Forces and potentials from energy bounds for ¹A₁, ³E and ¹E in He₃H⁵⁺ (regular tetrahedron, R = 2.5 bohr)

Two electrons move in the continuum around fixed nuclei: He(1), He(2), He(3) and H form a regular tetrahedron of edge R, where R = 2.5. In atomic units Ĥ = h₁ + h₂ + 1/r₁₂, with h = −∇²/2 − 2/r_He(1) − 2/r_He(2) − 2/r_He(3) − 1/r_H. Energies omit the nuclear repulsion, 3·2/2.5 + 3·4/2.5 = 7.2. The point group is C3v, with He(1) at (0.72, 1.25, −0.29), He(2) at (0.72, −1.25, −0.29), He(3) at (−1.44, 0, −0.29) and H at (0, 0, 1.75). In each of the sectors ¹A₁ (totally symmetric), ³E (transforming like x) and ¹E, the levels are E₀ ≤ E₁ ≤ …, with each multiplet counted once. What does an enclosure of E₀ prove about the exact state?

Bounds are rounded outwards (lower ones and ρ down, upper ones up), and the factor 2λ + 2c − s is rounded up. Relative widths come from the printed numbers.

Certified lower bounds on the levels of h include −4.257 (1a₁), −3.926 (1e), −2.909 (2a₁) and −2.324 (2e). Their sums bound the levels of Ĥ, as the repulsion is positive. Bazley's projection, 1/r₁₂ ≥ (Q r₁₂ Q)⁻¹ with Q spanned by the pairs of 37 orbitals, restores part of it:

sector | some low configurations without repulsion | Bazley's E₀ ≥ | Bazley's E₁ ≥
¹A₁ | (1a₁)² −8.514, (1e)² −7.852, 1a₁ 2a₁ −7.166 | −7.948 | −6.958
³E | 1a₁ 1e −8.183, 1e 2a₁ −6.835, 1a₁ 2e −6.581 | −7.751 | −6.398
¹E | 1a₁ 1e −8.183, (1e)² −7.852, 1e 2a₁ −6.835 | −7.585 | −7.013

A normalized ψ of K correlated Gaussians has λ = ⟨Ĥ⟩ and r = (Ĥ − λ)ψ. Even with half its kinetic energy, h is certified to stay above −7.5. So with T the electrons' kinetic energy and any s > 0, Ĥ + c ≥ (T + s)/2 for c = 15 + s/2. Given ρ ≤ E₁ and μ ≥ ⟨r|(Ĥ + c)⁻¹|r⟩, the weighted Temple inequality bounds λ − E₀ by ε = μ(ρ + c)/(ρ − λ). Where Bazley's bound on E₀ is closer, ε is the distance to that. The part χ of ψ orthogonal to the exact state lies above ρ and has ⟨χ|Ĥ − E₀|χ⟩ ≤ ε, so ‖χ‖² ≤ b = ε/(ρ − λ) and ⟨χ|T|χ⟩ ≤ τ = 2ε + (2λ + 2c − s)b. By hydrogen's inequality ⟨χ|1/r|χ⟩ ≤ ‖χ‖‖∇χ‖, its 1/r₁₂ is at most √(bτ), and its Σ1/r over both electrons twice that. For an operator A ≥ 0, √⟨A⟩ obeys the triangle inequality, so the exact mean lies between the two values (√⟨ψ|A|ψ⟩ ± √⟨χ|A|χ⟩)², once the larger is divided by 1 − b. Each step is rounded outwards, with μ covering the rounding of λ, and each ± has one more unit in its last digit for the rounding of the root before it. Each Σ1/r is averaged over equivalent centres.

¹A₁ has ρ = −6.958, s = 5 and c = 17.5. Some smaller bases give:

K | λ | μ | ε | b | τ | √(T in ψ) ± √τ | exact T
16 | −7.9266 | 0.00305 | 0.0214 | 0.0221 | 0.356 | 1.767 ± 0.598 | [1.3, 5.8]
32 | −7.92809 | 0.000465 | 0.00506 | 0.00522 | 0.0840 | 1.767 ± 0.291 | [2.1, 4.3]
64 | −7.928279 | 5.52×10⁻⁵ | 0.000600 | 0.000619 | 0.00996 | 1.7674 ± 0.0999 | [2.78, 3.49]

At K = 128 (71 s), λ = −7.9282988 and μ = 6.65×10⁻⁶. Rounding up, ε = 0.0000723, b = 0.0000723/0.9702988 = 7.46×10⁻⁵, τ = 2·0.0000723 + 14.15·7.46×10⁻⁵ = 0.00121 and √(bτ) = 0.000301.

A | mean in ψ | its root ± √(bound in χ) | exact mean | relative width
T | 3.12384 | 1.7674 ± 0.0349 | [3.00, 3.25] | 8.0%
1/r₁₂ | 0.49872 | 0.7062 ± 0.0175 | [0.474, 0.524] | 10%
Σ1/r_He(1) | 1.77877 | 1.3337 ± 0.0247 | [1.71, 1.85] | 7.9%
Σ1/r_H | 0.87826 | 0.9372 ± 0.0247 | [0.832, 0.926] | 11%

³E has ρ = −6.398, s = 5 and c = 17.5. Some smaller bases give:

K | λ | μ | ε | b | τ | √(T in ψ) ± √τ | exact T
16 | −7.7339 | 0.00422 | 0.0171 | 0.0129 | 0.222 | 1.953 ± 0.473 | [2.1, 6.0]
32 | −7.73587 | 0.000709 | 0.00589 | 0.00441 | 0.0759 | 1.953 ± 0.277 | [2.8, 5.0]
64 | −7.736159 | 8.53×10⁻⁵ | 0.000708 | 0.000530 | 0.00912 | 1.9532 ± 0.0956 | [3.45, 4.20]

At K = 128 (68 s), λ = −7.7361925 and μ = 1.20×10⁻⁵. Rounding up, ε = 0.0000996, b = 0.0000996/1.3381925 = 7.45×10⁻⁵, τ = 2·0.0000996 + 14.53·7.45×10⁻⁵ = 0.00129 and √(bτ) = 0.000311.

A | mean in ψ | its root ± √(bound in χ) | exact mean | relative width
T | 3.81491 | 1.9532 ± 0.0361 | [3.67, 3.96] | 7.6%
1/r₁₂ | 0.42705 | 0.6535 ± 0.0178 | [0.404, 0.451] | 11%
Σ1/r_He(1) | 1.85547 | 1.3622 ± 0.0251 | [1.78, 1.93] | 8.1%
Σ1/r_H | 0.84535 | 0.9194 ± 0.0251 | [0.799, 0.893] | 11%

¹E has ρ = −7.013, s = 5 and c = 17.5. Some smaller bases give:

K | λ | μ | ε | b | τ | √(T in ψ) ± √τ | exact T
16 | −7.5639 | 0.00400 | 0.0211 | 0.0384 | 0.614 | 2.034 ± 0.785 | [1.5, 8.3]
32 | −7.5657 | 0.000758 | 0.0144 | 0.0261 | 0.417 | 2.033 ± 0.647 | [1.9, 7.4]
64 | −7.56603 | 9.82×10⁻⁵ | 0.00187 | 0.00339 | 0.0542 | 2.032 ± 0.234 | [3.2, 5.2]

At K = 128 (71 s), λ = −7.566077 and μ = 1.30×10⁻⁵. Rounding up, ε = 0.000247, b = 0.000247/0.553077 = 0.000447, τ = 2·0.000247 + 14.87·0.000447 = 0.00715 and √(bτ) = 0.00179.

A | mean in ψ | its root ± √(bound in χ) | exact mean | relative width
T | 4.13028 | 2.0323 ± 0.0847 | [3.79, 4.49] | 17%
1/r₁₂ | 0.45496 | 0.6745 ± 0.0425 | [0.39, 0.52] | 29%
Σ1/r_He(1) | 1.88618 | 1.3734 ± 0.0600 | [1.72, 2.06] | 18%
Σ1/r_H | 0.83423 | 0.9134 ± 0.0600 | [0.72, 0.95] | 28%

The total energy E is E₀ ∈ [λ − ε, λ] plus the centres' own 7.2. The virial theorem gives the force on a uniform stretch, −R dE/dR = E + ⟨T⟩:

state | E | E + ⟨T⟩ | dE/dR | the frame tends to
¹A₁ | [−0.7284, −0.7282] | [2.2716, 2.5218] | [−1.01, −0.90] | expand
³E | [−0.5363, −0.5361] | [3.1337, 3.4239] | [−1.37, −1.25] | expand
¹E | [−0.3664, −0.3660] | [3.4236, 4.1240] | [−1.65, −1.36] | expand

The exact means are ordered (with chains of overlapping ones in braces) as follows.
T: ¹A₁ < {³E, ¹E}
1/r₁₂: {¹E, ³E, ¹A₁}, where ³E lies below ¹A₁
Σ1/r_He(1): {¹A₁, ¹E, ³E}
Σ1/r_H: {¹E, ³E, ¹A₁}